A hexagon in the magnetic field B = 1.2

The vertices are (0, 0), (4, 0), (6, 2), (6, 6), (4, 6) and (0, 1). Bound the lowest eigenvalue λ₁ of the continuum (−i∇ − A)², with curl A = B and hard walls.

Bounds, including that on |A|, are rounded outwards (lower ones down, upper ones up). Percentages come from the printed bounds.

The flux is 1.2×24/2π = 4.58 quanta. Take A = B(0.2x − 0.5y + 0.7, 0.5x − 0.2y − 1.4).

corner | A/B | squared
(0, 0) | (0.7, −1.4) | 2.45
(4, 0) | (1.5, 0.6) | 2.61
(6, 2) | (0.9, 1.2) | 2.25
(6, 6) | (−1.1, 0.4) | 1.37
(4, 6) | (−1.5, −0.6) | 2.61
(0, 1) | (0.2, −1.6) | 2.6

So |A| ≤ 1.62B, and by the triangle inequality no √λₙ moves faster than 1.62 per unit of B. If the bound so carried for level n exceeds Ritz value n − 1, Lehmann–Goerisch restores tight lower bounds below n. Each step thus spends at least one level. At B = 0, where Lehmann–Goerisch starts the chain from Liu's bound on a higher level, 0.95216 ≤ λ₁ ≤ 0.95218. Each row carries one bound to the next field, checks it against the Ritz value below it, and encloses λ₁ there.

at the old B | new B | carried bound | Ritz | λ₁
λ₃₂ ≥ 20.35 | 0.01 | (√20.35 − 0.0162)² ≥ 20.20 | λ₃₁ ≤ 19.33 | 0.9521 to 0.9523
λ₃₀ ≥ 18.76 | 0.02 | (√18.76 − 0.0162)² ≥ 18.61 | λ₂₉ ≤ 18.28 | 0.9522 to 0.9524
λ₂₇ ≥ 17.28 | 0.03 | (√17.28 − 0.0162)² ≥ 17.14 | λ₂₆ ≤ 16.76 | 0.9524 to 0.9525
λ₂₆ ≥ 16.56 | 0.04 | (√16.56 − 0.0162)² ≥ 16.42 | λ₂₅ ≤ 16.12 | 0.9526 to 0.9528
λ₂₄ ≥ 15.64 | 0.07 | (√15.64 − 0.0486)² ≥ 15.25 | λ₂₃ ≤ 15.03 | 0.9537 to 0.9539
λ₂₃ ≥ 14.91 | 0.11 | (√14.91 − 0.0648)² ≥ 14.41 | λ₂₂ ≤ 14.15 | 0.9561 to 0.9562
λ₂₁ ≥ 13.89 | 0.17 | (√13.89 − 0.0972)² ≥ 13.17 | λ₂₀ ≤ 13.04 | 0.9617 to 0.9618
λ₂₀ ≥ 12.90 | 0.2 | (√12.90 − 0.0486)² ≥ 12.55 | λ₁₉ ≤ 12.46 | 0.9653 to 0.9655
λ₁₉ ≥ 12.33 | 0.23 | (√12.33 − 0.0486)² ≥ 11.99 | λ₁₈ ≤ 11.81 | 0.9696 to 0.9697
λ₁₈ ≥ 11.74 | 0.25 | (√11.74 − 0.0324)² ≥ 11.51 | λ₁₇ ≤ 11.40 | 0.9727 to 0.9729
λ₁₇ ≥ 11.30 | 0.28 | (√11.30 − 0.0486)² ≥ 10.97 | λ₁₆ ≤ 10.82 | 0.9780 to 0.9781
λ₁₆ ≥ 10.76 | 0.32 | (√10.76 − 0.0648)² ≥ 10.33 | λ₁₅ ≤ 10.20 | 0.9859 to 0.9860
λ₁₅ ≥ 10.15 | 0.35 | (√10.15 − 0.0486)² ≥ 9.842 | λ₁₄ ≤ 9.781 | 0.9924 to 0.9926
λ₁₄ ≥ 9.725 | 0.42 | (√9.725 − 0.1134)² ≥ 9.030 | λ₁₃ ≤ 8.916 | 1.010 to 1.011
λ₁₃ ≥ 8.885 | 0.49 | (√8.885 − 0.1134)² ≥ 8.221 | λ₁₂ ≤ 8.120 | 1.030 to 1.031
λ₁₂ ≥ 8.086 | 0.51 | (√8.086 − 0.0324)² ≥ 7.902 | λ₁₁ ≤ 7.787 | 1.037 to 1.038
λ₁₁ ≥ 7.767 | 0.58 | (√7.767 − 0.1134)² ≥ 7.147 | λ₁₀ ≤ 7.047 | 1.061 to 1.062
λ₁₀ ≥ 7.031 | 0.64 | (√7.031 − 0.0972)² ≥ 6.524 | λ₉ ≤ 6.431 | 1.084 to 1.085
λ₉ ≥ 6.414 | 0.67 | (√6.414 − 0.0486)² ≥ 6.170 | λ₈ ≤ 6.089 | 1.097 to 1.098
λ₈ ≥ 6.070 | 0.79 | (√6.070 − 0.1944)² ≥ 5.149 | λ₇ ≤ 5.116 | 1.152 to 1.153
λ₇ ≥ 5.100 | 0.86 | (√5.100 − 0.1134)² ≥ 4.600 | λ₆ ≤ 4.529 | 1.187 to 1.188
λ₆ ≥ 4.518 | 0.94 | (√4.518 − 0.1296)² ≥ 3.983 | λ₅ ≤ 3.961 | 1.231 to 1.232
λ₅ ≥ 3.943 | 1.04 | (√3.943 − 0.162)² ≥ 3.325 | λ₄ ≤ 3.286 | 1.290 to 1.291
λ₄ ≥ 3.276 | 1.19 | (√3.276 − 0.243)² ≥ 2.455 | λ₃ ≤ 2.398 | 1.388 to 1.389
λ₃ ≥ 2.394 | 1.2 | (√2.394 − 0.0162)² ≥ 2.344 | λ₂ ≤ 1.792 | 1.39522 to 1.39526

After 25 steps with 721 quintic functions (8.9 s), 1.39522 ≤ λ₁ ≤ 1.39526, a width of 0.0090% of the magnetic shift, which is about 1.39526 − 0.95216 = 0.4431. Also 1.791 ≤ λ₂ ≤ 1.792. The Landau bound λ₁ ≥ B reaches 86% of λ₁, and the diamagnetic bound, which is the field-free 0.95216, reaches 68%. Uncertified, the field-free state has the position covariance C ≈ [0.758, 0.350; 0.350, 0.920], so its shift B² det C/tr C ≈ 0.493 in the best linear gauge is 1.11 times the true one.